A moment hierarchy for Fe₁₂ as a Möbius ladder with 6 rungs

All 12 sites are Fe³⁺ (s = 5/2). H = Σ J Sᵢ·Sⱼ over 18 bonds (model values, cm⁻¹):
J = 10 on the path 1–2–…–12, 1–7, 1–12, 2–8, 3–9, 4–10, 5–11, 6–12
It has 2.2×10⁹ states and 24 site symmetries. Enclose its ground-state energy E₀.

Bounds, including those in the coupled state's steps, are rounded outwards (lower ones down, upper ones up), and μ is rounded up. Gaps and percentages come from the printed bounds.

Luttinger–Tisza. The matrix J has det(x − J) = x²(x + 10)³(x − 20)²(x − 30)(x² + 20x − 200)². Its lowest eigenvalue is about −27.321 (2-fold), so J + μ ⪰ 0 for μ = 27.33. Then H + ½Σ μSᵢ² is a sum of squares, and E₀ ≥ −½Σ μ s(s+1) = −½(12×27.33×8.75) ≥ −1434.9. With s² instead, unentangled states have ⟨H⟩ ≥ −1024.9.

Or split H into solvable pieces and their symmetry images, and add up the minima. S(A) sums the spins on the sites A:
  5 S₁·S(2,7,12) ≥ −5×(5/2)×(15/2 + 1) = −106.25 [12 images]
Pairs in several pieces get their full J: 2×5 = 10 on 1–2, 1–7 (and pairs equivalent by symmetry). So E₀ ≥ −12×106.25 = −1275. Luttinger–Tisza's optimum would make 5 S₁·S(2,7,12) ≈ −120, below its minimum.

From above, couple spins of sizes a and b to c (a ⊗ b → c), step by step. In a coupled state Sᵢ acts as gᵢS(A) (projection theorem), with g = 1 at first. Joining A to B adds the energy K times the product S(A)·S(B), where K = Σ J gᵢgⱼ over the bonds between them:
  Align S(1,8) to 5: g = 1/2.
  Align S(2,9) to 5: g = 1/2.
  Align S(3,10) to 5: g = 1/2.
  Align S(6,11) to 5: g = 1/2.
  Align S(7,12) to 5: g = 1/2.
  S(3,10) with S₄, 5 ⊗ 5/2 → 5/2: product (8.75 − 30 − 8.75)/2 = −15, K = 2×10×(1/2) = 10, energy −150; g scales by (30 − 15)/8.75 = 12/7 and −5/7.
  S₅ with S(6,11), 5/2 ⊗ 5 → 5/2: product (8.75 − 8.75 − 30)/2 = −15, K = 2×10×(1/2) = 10, energy −150; g scales by (8.75 − 15)/8.75 = −5/7 and 12/7.
  S(5,6,11) with S(7,12), 5/2 ⊗ 5 → 5/2: product (8.75 − 8.75 − 30)/2 = −15, K = 3×10×(1/2)×(6/7) = 90/7, energy −1350/7; g scales by (8.75 − 15)/8.75 = −5/7 and 12/7.
  S(1,8) with S(5,6,7,11,12), 5 ⊗ 5/2 → 5/2: product (8.75 − 30 − 8.75)/2 = −15, K = 3×10×(1/2)×(6/7) = 90/7, energy −1350/7; g scales by (30 − 15)/8.75 = 12/7 and −5/7.
  S(1,5,6,7,8,11,12) with S(3,4,10), 5/2 ⊗ 5/2 → 5: product (30 − 8.75 − 8.75)/2 = 6.25, K = 10×(−5/7)×(−125/343) + 10×(150/343)×(6/7) < 6.352, energy < 39.70; g scales by 1/2 and 1/2.
  S(1,3…8,10,11,12) with S(2,9), 5 ⊗ 5 → 0: product (0 − 30 − 30)/2 = −30, K = 6×10×(3/7)×(1/2) = 90/7, energy −2700/7.
So E₀ ≤ −2×150 − 2×1350/7 + 39.70 − 2700/7 < −1031.7, with S = 0.

Matrix-product states of spin 0 keeping 10, 30, 100 and 300 multiplets (10 s) certify E₀ ≤ −1133.9, −1154.4, −1155.57 and −1155.58. From below, minimize ⟨H⟩ over moments that obey ⟨O†O⟩ ≥ 0 for O in a growing span of operators, and two commutator conditions that any ground state meets. Quadratics are Sᵢ·Sⱼ, Sᵢ×Sⱼ and the symmetric traceless tensors SᵢᵃSⱼᵇ (also with i = j). Gaps are relative to the best trial energy, −1155.58:
  the identity and the 12 spins, which is Luttinger–Tisza with the best μ (6 moments, <0.1 s): E₀ ≥ −1434.4, gap 24%
  + quadratics on the 18 bonds (48 moments, <0.1 s): E₀ ≥ −1175.0, gap 1.7%
  + quadratics on 42 pairs within distance 2 (112 moments, 0.1 s): E₀ ≥ −1171.6, gap 1.4%
  + quadratics on all 66 pairs (126 moments, 0.2 s): E₀ ≥ −1168.0, gap 1.1%
  + ⟨[H, Sᵢ·Sⱼ×Sₖ]⟩ = 0 (126 moments, 0.1 s): E₀ ≥ −1167.7, gap 1.0%
  + ⟨[O†, [H, O]]⟩ ≥ 0 (126 moments, 0.5 s): E₀ ≥ −1163.2, gap 0.66%
  + Sᵢ(Sⱼ·Sₖ) and Sᵢ·Sⱼ×Sₖ on connected sites (546 moments, 0.9 s): E₀ ≥ −1156.56, gap 0.085%
So −96.380 ≤ E₀/12 ≤ −96.298. Entanglement gains at least −1024.9 + 1155.58 = 130.68 cm⁻¹, and the enclosure's width, 0.98, is 0.75% of that.

The quadratics gain 266.4 in reaching −1168.0. That bound falls to −1188.0 (8% of the gain lost) without Sᵢ·Sⱼ, falls to −1367.4 (75% of the gain lost) without Sᵢ×Sⱼ and falls to −1168.9 (under 1% of the gain lost) without the tensors.

Uncertified mean ⟨Sᵢ·Sⱼ⟩ in the last relaxation (trial state in brackets):
  distance 1: −6.08 (−6.08) on 12 pairs like 1–2, −7.11 (−7.11) on 6 pairs like 1–7
  distance 2: 2.98 (2.97) on 12 pairs like 1–3, 5.29 (5.29) on 12 pairs like 1–6
  distance 3: −0.03 (−0.03) on 12 pairs like 1–4, −2.98 (−2.98) on 12 pairs like 1–5
The pieces' gap of 10% arises as the trial state's unrounded correlations give 5 S₁·S(2,7,12) ≈ −96.3 against −106.25.

With ⟨H⟩ at most the trial energy, quadratics and commutators certify that in any ground state ⟨Sᵢ·Sⱼ⟩, averaged over the 12 pairs like 1–2, is in [−6.21, −5.99], out of [−8.75, 6.25]. Likewise S(S+1) ≤ 3.4, so the total spin is at most 1.